Necessary and sufficient conditions for the well (1 + r + r²/3)e^(−r) to bind

In the continuum in three dimensions, H = −∇² − g v(r) (ħ = 1, mass ½), with v(r) = (1 + r + r²/3)e^(−r). For angular momenta ℓ = 0, 1, 2, 5, 6, 7 and 10, bound the coupling at which the first bound state appears.

Bounds and their coefficients are rounded outwards (lower bounds down, sufficient couplings up). The table of lower bounds and the errors come from the printed numbers.

With t = ln r and λ = ℓ + ½, a sector binds exactly when some w(t), which stands for √r times the radial function, has ∫(w′² + λ²w²) dt < g∫q w² dt, where q = r²v. Hölder's inequality and the sharp Sobolev inequality on the line then require g^p I(p) ≥ C(2λ)^(2p−1), with I(p) = ∫q^p dt and C = p^p Γ(p)²/((p − 1)^(p−1) Γ(2p)) (Glaser–Martin–Grosse–Thirring). p = 1 is Bargmann's condition.

I(1) = ∫ [(r + r² + r³/3)e^(−r)] dr = 1 + 2 + 2 = 5, so g ≥ 2λ/5
I(5/4) = ∫ r^(3/2) (1 + r + r²/3)^(5/4) e^(−5r/4) dr ≈ 5.90510, so g ≥ 0.62284λ^(6/5)
I(3/2) = ∫ r²(1 + r + r²/3)^(3/2) e^(−3r/2) dr ≈ 7.14553, so g ≥ 0.68837λ^(4/3)
I(2) = ∫ [(r³ + 2r⁴ + 5r⁵/3 + 2r⁶/3 + r⁷/9)e^(−2r)] dr = 3/8 + 3/2 + 25/8 + 15/4 + 35/16 = 175/16 = 10.9375, so g ≥ 0.69829λ^(3/2)
I(3) = ∫ [(r⁵ + 3r⁶ + 4r⁷ + 3r⁸ + 4r⁹/3 + r¹⁰/3 + r¹¹/27)e^(−3r)] dr = 40/243 + 80/81 + 2240/729 + 4480/729 + 17920/2187 + 44800/6561 + 492800/177147 = 4991000/177147 ≈ 28.1743, so g ≥ 0.63458λ^(5/3)
I(4) = ∫ [(r⁷ + 4r⁸ + 22r⁹/3 + 8r¹⁰ + 17r¹¹/3 + 8r¹²/3 + 22r¹³/27 + 4r¹⁴/27 + r¹⁵/81)e^(−4r)] dr = 162227835/2097152 ≈ 77.3563, so g ≥ 0.57858λ^(7/4)
I(6) = ∫ [(r¹¹ + 6r¹² + 17r¹³ + 30r¹⁴ + 110r¹⁵/3 + 98r¹⁶/3 + 587r¹⁷/27 + 98r¹⁸/9 + 110r¹⁹/27 + 10r²⁰/9 + 17r²¹/81 + 2r²²/81 + r²³/729)e^(−6r)] dr ≈ 637.944, so g ≥ 0.50851λ^(11/6)
p → ∞ is Hardy's bound. q peaks at r ≈ 3.34, where dq/dr = −r(−6 − 6r − r² + r³)e^(−r)/3 vanishes, and q ≤ 6776/2127 gives g ≥ 0.31390λ².

The resulting lower bounds on g are:
ℓ | p = 1 | 5/4 | 3/2 | 2 | 3 | 4 | 6 | ∞
0 | 0.200 | 0.2711 | 0.2731 | 0.246 | 0.199 | 0.172 | 0.142 | 0.0784
1 | 0.600 | 1.01 | 1.18 | 1.282 | 1.247 | 1.17 | 1.06 | 0.706
2 | 1.00 | 1.87 | 2.33 | 2.76 | 2.9222 | 2.875 | 2.72 | 1.96
5 | 2.20 | 4.81 | 6.68 | 9.00 | 10.87 | 11.42 | 11.577 | 9.49
6 | 2.60 | 5.88 | 8.35 | 11.5 | 14.3 | 15.30 | 15.726 | 13.2
7 | 3.00 | 6.98 | 10.1 | 14.3 | 18.2 | 19.66 | 20.444 | 17.6
10 | 4.20 | 10.4 | 15.8 | 23.7 | 31.9 | 35.4 | 37.88 | 34.6

As v never rises, the s wave also needs √g ∫√v dr ≥ π/2 (Calogero–Cohn), and ∫√v dr ≈ 4.19207 gives g ≥ 0.140. Martin's s-wave condition is g² ∫v dr ∫r²v dr ≥ 1. Here ∫v dr = 1 + 1 + 2/3 = 8/3 ≈ 2.66667 and ∫r²v dr = 2 + 6 + 8 = 16, so g ≥ 0.153.

Any trial w gives a sufficient coupling, the left side's integral over the right's. Calogero's has a kink at r = R, and the Sobolev optimizers are smooth.
ℓ = 0: √min(r/R, R/r) with R = 3 gives 1/3.1759, or 0.315. √sech(ln(r/2.8)) gives (3π/8)/4.23572, or 0.2782.
ℓ = 1: min(r/R, R/r)^(3/2) with R = 3.2 gives 3/1.7361, or 1.73. sech(3 ln(r/3)/2) gives 4/3.08315, or 1.2974.
ℓ = 2: min(r/R, R/r)^(5/2) with R = 3.2 gives 5/1.1618, or 4.31. sech²(5 ln(r/3.1)/4) gives 8/2.72732, or 2.9333.
ℓ = 5: min(r/R, R/r)^(11/2) with R = 3.3 gives 11/0.56636, or 19.5. sech⁵(11 ln(r/3.2)/10) gives (512/21)/2.09926, or 11.615.
ℓ = 6: min(r/R, R/r)^(13/2) with R = 3.3 gives 13/0.48217, or 27.0. sech⁵(13 ln(r/3.2)/10) gives (6656/231)/1.82932, or 15.7512.
ℓ = 7: min(r/R, R/r)^(15/2) with R = 3.3 gives 15/0.41952, or 35.8. sech⁵(3 ln(r/3.3)/2) gives (2560/77)/1.61651, or 20.567.
ℓ = 10: min(r/R, R/r)^(21/2) with R = 3.3 gives 21/0.30143, or 69.7. sech⁸(21 ln(r/3.3)/16) gives (688128/12155)/1.46621, or 38.612.

A validated node count gives the true thresholds, and relative errors are measured from the middle of its interval. The table has them for the better upper bound and for the best finite p above. Its last columns share out the latter's loss, unless that is negligible, between the two inequalities, in the true state (uncertified).
ℓ | between | upper bound's error | p | its error | Hölder's share | Sobolev's
0 | 0.27681 and 0.27682 | 0.50% | 3/2 | 1.3% | 77% | 23%
1 | 1.29290 and 1.29291 | 0.35% | 2 | 0.84% | 71% | 29%
2 | 2.93063 and 2.93064 | 0.091% | 3 | 0.29% | 77% | 23%
5 | 11.5987 and 11.5988 | 0.14% | 6 | 0.19% | 61% | 39%
6 | 15.74237 and 15.74238 | 0.056% | 6 | 0.10% | 68% | 32%
7 | 20.5135 and 20.5136 | 0.26% | 6 | 0.34% | 57% | 43%
10 | 38.5928 and 38.5929 | 0.050% | 6 | 1.8% | 53% | 47%